Moment hierarchy for the spin-1 Heisenberg model on a modulated ruby lattice, J = (0.5, −0.2, 1)

Spins 1 sit on an infinite ruby lattice with a periodic pattern of couplings. Its 2D cell has six sites (A1 to A6), and A5(0,1) is A5 shifted by (0,1) cells. Each cell's twelve bonds form three symmetry classes:
class 1, J₁ = 0.5: A1–A5(0,1), A2–A3(−1,0), A4–A6 (making dimers)
class 2, J₂ = −0.2: A1–A3, A1–A6, A2–A4, A2–A5, A3–A6, A4–A5 (making triangles)
class 3, J₃ = 1: A1–A2, A3–A4(0,1), A5–A6(−1,0) (making dimers)
H = Σ J Sᵢ·Sⱼ counts each bond once, with ħ = 1. Bound the ground-state energy per site, e.

Bounds and proved ranges are rounded outwards (lower ends down, upper ends up), and a tiny safety margin can shift even round values. Gaps and percentages come from the printed numbers.

Let c₁, c₂, c₃ be the means of ⟨S·S⟩ over each class. Then e = 0.25 c₁ − 0.2 c₂ + 0.5 c₃. Adding angular momenta shows −c₂ ≥ −1 on a bond, c₃ ≥ −2 on a bond and c₁ + c₃ ≥ −3 on a two-arm star (A1, A2, A5(0,1)). Multiplying by 0.2, 0.25 and 0.25 and summing gives e ≥ −1.4500.

Any state bounds e from above. These repeat a unit along the given cell vectors, perhaps with commuting or disjoint gates on top, so that interval arithmetic can evaluate them on the infinite lattice.
optimized unit | repeated by | e ≤
six unentangled spins | (1,0) (0,1) | −0.95 + 10⁻⁶
six spins with 12 commuting gates exp(−iθSᶻSᶻ), one a bond, in local axes | (1,0) (0,1) | −1.1435
one 6-site cluster | (1,0) (0,1) | −1.1784
three 6-site clusters joined by six 3-site gates | (1,1) (1,−2) | −1.1784

The matrix ⟨P†Q⟩ over any list of operators is positive semidefinite in every state. A ground state averaged over symmetries keeps its energy, so entries can be equated under translations and 6 point operations, and many vanish or coincide by spin symmetries and time reversal. Optimizing over the remaining entries, or moments, is a semidefinite program, whose dual certificate is verified in interval arithmetic. The list is centred on A1, with 1 included, and reach is the sum of an operator's sites' distances from the centre, in bonds. For example, with A1, A5(0,1), A3 as sites 0 to 2, the matrix's real part, summed over components, includes
P \ Q | S₀ | S₁ | S₂ | iS₀×S₁ | iS₀×S₂
S₀ | 2 | c₁ | c₂ | −c₁ | −c₂
S₁ | c₁ | 2 | ⟨S₁·S₂⟩ | c₁ | 0
S₂ | c₂ | ⟨S₁·S₂⟩ | 2 | 0 | c₂
iS₀×S₁ | −c₁ | c₁ | 0 | 4 − c₁ − ⟨(S₀·S₁)²⟩ | 2⟨S₁·S₂⟩ − Re⟨(S₀·S₁)(S₀·S₂)⟩
iS₀×S₂ | −c₂ | 0 | c₂ | 2⟨S₁·S₂⟩ − Re⟨(S₀·S₁)(S₀·S₂)⟩ | 4 − c₂ − ⟨(S₀·S₂)²⟩

rung | operators added (how many) | moments | e ≥ | relative gap to −1.1784 | uncertified c₁, c₂, c₃ | seconds
1 | Sᵢ to reach 1 (5) | 7 | −1.9001 | 61% | −2.00, 2.00, −2.00 | <0.1
2 | Sᵢ to reach 4 (41) | 76 | −1.9001 | 61% | −2.00, 2.00, −2.00 | <0.1
3 | Sᵢ·Sⱼ on bonds to reach 4 (18) | 134 | −1.9001 | 61% | −2.00, 2.00, −2.00 | <0.1
4 | Sᵢ×Sⱼ on bonds to reach 5 (34) | 357 | −1.2348 | 4.8% | −1.10, 0.73, −1.63 | 0.2
5 | rank-2 SᵢSⱼ on bonds to reach 4 (18) | 357 | −1.2348 | 4.8% | −1.10, 0.73, −1.63 | 0.2
6 | products of spins two steps apart to reach 3 (57) | 976 | −1.2151 | 3.1% | −1.09, 0.68, −1.61 | 0.7
7 | three-spin products to reach 2 (24) | 1360 | −1.2129 | 2.9% | −1.08, 0.68, −1.61 | 1
8 | Sᵢ to reach 6 (85); Sᵢ·Sⱼ on bonds to reach 6 (38); rank-2 SᵢSⱼ on bonds to reach 5 (34); products of spins two steps apart to reach 4 (126); three-spin products to reach 4 (88) | 4457 | −1.2062 | 2.4% | −1.07, 0.67, −1.61 | 25
Rank 2 is the symmetric traceless part of the tensor product, and pairs two steps apart get all three products. Three-spin products live on connected triples, as Sᵢ(Sⱼ·Sₖ) and Sᵢ·(Sⱼ×Sₖ). The levels of a bond require −c₂ ≥ −1, but rungs 1, 2 and 3 have −2.00, −2.00 and −2.00. Rung 4 has −0.73.

Starting from rung 7's −1.2129, each group of operators is either dropped or extended by one shell, and the extensions' gains were used to choose rung 8:
operators | e ≥ if dropped | next reach (how many) | moments | e ≥ if extended
Sᵢ | −1.2418 | 5 (61) | 1720 | −1.2114
Sᵢ·Sⱼ on bonds | −1.2205 | 5 (34) | 1526 | −1.2125
Sᵢ×Sⱼ on bonds | −1.2492 | 6 (38) | 1442 | −1.2128
rank-2 SᵢSⱼ on bonds | −1.2129 | 5 (34) | 1526 | −1.2129
products of spins two steps apart | −1.2225 | 4 (126) | 2240 | −1.2108
three-spin products | −1.2151 | 3 (64) | 1987 | −1.2103
Dropping Sᵢ×Sⱼ on bonds costs most, 0.0363 or 105% of that rung's gap. Of the extensions that were run, that of three-spin products gains most, 0.0026 or 7.5% of that rung's gap.

Rung 8 raises the −1.4500 worked out above to −1.2062, with a separate certificate that isn't printed. So −1.2062 ≤ e ≤ −1.1784, which is 0.2284 to 0.2562 below the unentangled state's −0.95. Quantum Monte Carlo on 864 sites at temperature 1/20 gives an uncertified −1.1898 ± 0.0003, 59% of the way from the lower bound to the upper. Minimizing and maximizing a mean under rung 7 and e ≤ −1.1784 bounds it too.
symmetry-averaged mean | rung 8, uncertified | best trial state | proved range
c₁ | −1.074 | −1.065 | −1.396 to −0.675
c₂ | 0.670 | 0.623 | 0.300 to 0.901
c₃ | −1.607 | −1.575 | −1.820 to −1.359
S·S on A1–A4 (2 steps) | −0.698 | not run | −1.006 to −0.282
S·S on A1–A5 (2 steps) | −0.674 | not run | −0.992 to −0.240
S·S on A1–A4(1,0) (3 steps) | −0.621 | not run | −1.113 to 0.270
S·S on A1–A4(−1,1) (3 steps) | −0.791 | not run | not run
S·S on A1–A2(1,−1) (4 steps) | −0.644 | not run | not run

At other values of J₂, rung 7 and a state with commuting gates, its repeating unit and angles chosen afresh for each row, give these bounds, beside the rung's uncertified means:
J₂ | e ≥ | e ≤ | relative gap | c₁ | c₂ | c₃ | S·S on A1–A4
−0.8 | −1.7208 | −1.6642 | 3.4% | −1.13 | 0.92 | −1.40 | −1.00
−0.6 | −1.5391 | −1.4828 | 3.8% | −1.12 | 0.89 | −1.45 | −0.96
−0.4 | −1.3663 | −1.3081 | 4.4% | −1.11 | 0.83 | −1.51 | −0.88
0 | −1.1247 | −0.9947 | 13% | −1.02 | 0.00 | −1.74 | 0.00
0.2 | −1.1789 | −1.0715 | 10% | −1.06 | −0.41 | −1.67 | 0.36
0.6 | −1.3897 | −1.2630 | 10% | −1.06 | −0.61 | −1.52 | 0.48